Delsarte–Yudin and Cohn–Woo three-point bounds for 22 axes on ℝP³ with the Riesz repulsion 1/r⁴

N = 22 undirected axes in ℝ⁴ act as classical particles. Two at an angle θ have the distance r = sin θ. (As unit quaternions they are orientations of a rigid body, and θ is half the rotation angle.) The energy E sums 1/r⁴ over all 231 pairs, and E₀ is its minimum.

Bounds are rounded outwards (lower ones down, upper ones up). The percentages that pairs and triples leave or close come from the printed bounds, and shares of the slack are rounded so that they add up.

With t = cos²θ, a pair has f(t) = 1/(1 − t)². The zonal polynomials of ℝP³ are P₁ = (4t − 1)/3, P₂ = (16t² − 12t + 1)/5, P₃ = (64t³ − 80t² + 24t − 1)/7, P₄ = (256t⁴ − 448t³ + 240t² − 40t + 1)/9, … By the addition theorem, each structure factor S_k = 1 + (1/11) Σ_pairs P_k(t) is a sum of squares. For h = Σ c_k P_k,
E = 242 c₀ − 11 h(1) + Σ_pairs (f − h) + 11 Σ_(k≥1) c_k S_k,
so E₀ ≥ 242 c₀ − 11 h(1) if h ≤ f and c₁, c₂, … ≥ 0.

Where should h touch f? The uniform moments are ⟨t^j⟩ = 1/4, 1/8, 5/64, 7/128, … If S₁ to S_m vanished, a particle's 21 partners would have Σ t^j = 22⟨t^j⟩ − 1 = 9/2, 7/4, 23/32, 13/64, … up to j = m. Rule m, the Gauss or Radau quadrature for these sums, puts w partners at each root t of a polynomial. As f's derivatives are nonnegative, its Hermite interpolant there is an h ≤ f. Each has c_k ≥ 0, and proves E₀ ≥ 11 Σ w f. The last column is the rule's own 1 + Σ w P_(m+1)(t), which no real configuration can make negative. All entries are calculated from the unrounded t and w.
m | polynomial | t (w) | f(t) | lower bound | S_(m+1)
1 | 14t − 3 | 3/14 (21) | 1.620 | 374.1 | −2.5
2 | t(18t − 7) | 0 (9.43), 7/18 (11.57) | 1.000, 2.678 | 444.54 | −0.35
3 | 96t² − 42t + 1 | 0.025 (10.74), 0.412 (10.26) | 1.053, 2.895 | 450.98 | 2.6
At m = 4, the rule has a root outside (0, 1). Rule 3 has S₅ = 0.96, S₆ = −0.37, S₇ = 2.0, S₈ = 1.0, S₉ = 1.0. Imposing S_k ≥ 0 up to k = 16 gives 451.27.

For an explicit h of degree 3, round the nodes to 0.05, 0.05, 0.4, 0.4 (doubled where h is tangent). Calculated unrounded and shown to 4 decimals, f's divided differences are
order 0: 1.108, 1.108, 2.7778, 2.7778
order 1: 2.3327, 4.7707, 9.2593
order 2: 6.9657, 12.8245
order 3: 16.7393
h = 1.108 + 2.3327(t − 0.05) + 6.9657(t − 0.05)² + 16.7393(t − 0.05)²(t − 0.4)
= 0.9921 + 2.3476t − 1.4039t² + 16.7393t³
= 2.7112 + 8.0328 P₁ + 6.1001 P₂ + 1.8309 P₃.
Here f − h = (t − 0.05)²(t − 0.4)² f⁽⁴⁾(ξ)/24 ≥ 0, h(1) = 18.675 and E₀ ≥ 450.6.

Could real particles follow rule 3? Call its shells A, B. The polynomials ℓ_a = Σ ℓ_ak P_k that are 1 on shell a and 0 on the others are 0.4192 − 1.9382 P₁, 0.5808 + 1.9382 P₁. Sums of their products would be uniform averages, so a pair in shell c, at t, would carry 22 Σ ℓ_ak ℓ_bk P_k(t)/n_k − ℓ_a(1)δ_bc − ℓ_b(1)δ_ac triangles with the other sides a and b, where n_k = 1, 9 counts harmonics. The table uses the unrounded t and ℓ.
ab on c | Gram determinant (best signs) | count
AA on A | 0.932 | 4.153
AB on A | 0.57 | 5.589
BB on A | 0.281 | 4.669
AA on B | 0.57 | 5.853
AB on B | 0.281 | 4.889
BB on B | 0.293 | 4.369
The counts aren't all integers.

For three distinct particles x, y, z let u = x·y, v = x·z, p = y·z − uv and q = (1 − u²)(1 − v²). The zonal polynomials of the azimuths about x become Q₀ = 1, Q₁ = p, Q₂ = (3p² − q)/2, Q₃ = (5p³ − 3pq)/2, Q₄ = (35p⁴ − 30p²q + 3q²)/8, Q₅ = (63p⁵ − 70p³q + 15pq²)/8, … Averaged over triples, for i, j of the parity of k, M_k[i, j] = 20⟨u^i v^j Q_k⟩ + ⟨u^(i+j) (1 − u²)^k⟩ is positive semidefinite, by the same addition theorem, and the Gram determinant requires q ≥ p². A semidefinite program adds this up to total degree D, and interval arithmetic verifies its bound.
D | moments | nearest shells t (w) with w > 0.06, uncertified | lower bound | seconds
12 | 33 | 0 (5.3), 0.06 (5.7), 0.41 (10.1) | no gain | 0.2
16 | 63 | 0 (3.8), 0.03 (5.9), 0.14 (1.3), 0.41 (9.9), 0.51 (0.1) | 451.58 | 0.6
20 | 107 | 4×10⁻⁵ (5.1), 0.04 (4.8), 0.15 (0.8), 0.31 (1.6), 0.43 (8.7) | 452.07 | 6.2
24 | 168 | …, 0.02 (5.4), 0.1 (1.4), 0.29 (1.4), 0.41 (5.2), 0.44 (3.9) | 452.13 | 30

The best of 1000 numerical descents has, numerically, 6 kinds of site (6 + 6 + 3 + 3 + 2 + 2), with t from 0 to 0.501. Its verified energy gives 452.13 ≤ E₀ ≤ 453.57. Pairs alone leave 0.51% of the upper bound. Triples close 0% of that at D = 12, 13.5% at D = 16, 34.8% at D = 20 and 37.4% at D = 24, leaving 0.32%.

At D = 20 the gain over pairs (uncertified) falls to 61% without M₁, 68% without M₂, 78% without M₃, 86% without M₄ and 95% without M₅. It stays above 95% without any one of q ≥ p² and M₀. These tests don't cover the other constraints. At D = 24, S₁ to S₇ are 0, 0.00022, 0.0029, 2.7, 0.61, 0.25, 1.3 in the relaxed optimum (where 0 means under 10⁻⁴) and 0.00047, 0.0018, 0.041, 2.7, 0.64, 0.31, 1.3 in the trial. On the trial, the certificate's slack comes from M₂ (34%), penalized triangles (24%), M₃ (14%), M₄ (8%), M₁ (7%) and smaller terms (13%). No pair's slack can exceed the gap, so interval bounds on it show that a ground state has every r ≥ 0.41.